Frustrating spins 1 on a ring of 7 with third-neighbour bonds

All 7 sites have spin s = 1. H = Σ J Sᵢ·Sⱼ over 14 bonds:
J = 2 on 2–3, 3–4, 5–6, 6–7
J = 1 on 1–2, 1–4, 1–5, 1–7, 2–6, 3–7
J = x on 2–5, 3–6, 4–5, 4–7
As x rises from 0, bound the first point x* at which the ground state's total spin changes.

Bounds are rounded outwards (lower ones down, upper ones up), and the intercepts and slopes of the states' lines are rounded up. Percentages come from the printed bounds.

Write H = A + xB. For x ≤ 0, Lieb–Mattis applies to the sublattices {1,3,6} and {2,4,5,7}, of spins 3×1 = 3 and 4×1 = 4, so S = 1. Let E be the lowest energy with S = 1, and F that of the other 7 sectors. Certified diagonalization (<0.1 s) gives, at x = 0:
S | multiplets | energy ≥ | slope ⟨B⟩ ≤
0 | 36 | −16.002 | −0.163
1 | 91 | −18.325 | 3.461
2 | 105 | −15.965 | 3.509
3 | 84 | −12.403 | 3.593
4 | 49 | −7.621 | 3.712
The 3 sectors left out have energy ≥ −1.643.

Split B into solvable pieces, with S(…) summing spins:
  0.5 S₄·S(5,7) ≥ −0.5×1×(2 + 1) = −1.5; likewise S₅·S(2,4)
  0.5 S₂·S₅ ≥ −0.5×1×(1 + 1) = −1; likewise S₄·S₇
  S₃·S₆ ≥ −1×(1 + 1) = −2
Pairs in several pieces get their full J: 2×0.5 = 1 on 2–5, 4–5 (and pairs equivalent by symmetry). So B ≥ −2×1.5 − 2×1 − 2 = −7. By Weyl, F ≥ −16.002 − 7x while E's state at x = 0 gives E ≤ −18.324 + 3.461x, so x* ≥ 2.322/10.461 ≥ 0.221.

E and F are concave, so they lie above their chords and below their states' lines ⟨A⟩ + x⟨B⟩. The spin holds while one of E's lines is under F's chords, and has changed once one of F's lines is under E's chords. A coarse scan first finds the spin changed at x = 1, so start there.
x = 1: E ≥ −15.794 with line −16.282 + 0.489x, and F ≥ −16.993 (S = 0) with line −14.856 − 2.136x.
  −18.324 + 3.461x minus F's chord is −2.322 at 0 and 2.13 at 1, so x* ≥ 1×2.322/4.452 ≥ 0.52.
  −14.856 − 2.136x minus E's chord is 3.469 at 0 and −1.198 at 1, so x* ≤ 1×3.469/4.667 ≤ 0.75.
x = 0.6: E ≥ −16.464 with line −17.98 + 2.53x, and F ≥ −16.355 (S = 0) with line −15.69 − 1.106x.
  [0, 0.6] is safe: at worst, at 0.6, −16.462 < −16.355.
  −17.98 + 2.53x minus F's chord is −0.107 at 0.6 and 1.543 at 1, so x* ≥ 0.6 + 0.4×0.107/1.65 ≥ 0.625.
  −15.69 − 1.106x minus E's chord is 0.1104 at 0.6 and −1.002 at 1, so x* ≤ 0.6 + 0.4×0.1104/1.1124 ≤ 0.640.
x = 0.65: E ≥ −16.3405 with line −17.881 + 2.3701x, and F ≥ −16.4124 (S = 0) with line −15.6211 − 1.2172x.
  −17.881 + 2.3701x minus F's chord is −0.10394 at 0.6 and 0.071965 at 0.65, so x* ≥ 0.6 + 0.05×0.10394/0.175905 ≥ 0.6295.
  −15.6211 − 1.2172x minus E's chord is 0.11258 at 0.6 and −0.07178 at 0.65, so x* ≤ 0.6 + 0.05×0.11258/0.18436 ≤ 0.6306.

So 0.6295 ≤ x* ≤ 0.6306. The width is 0.17% of the lower end, and Weyl's bound reached 35% of that end. To first order in x, S = 0 would cross at (−16.002 + 18.325)/(3.461 + 0.163) ≈ 0.641. Classical spins start to cant near 0.543. Further diagonalization finds a ground state with S = 0 at x = 0.632, 1, 1.5 and 2; S = 1 at x = 3, 5 and 10.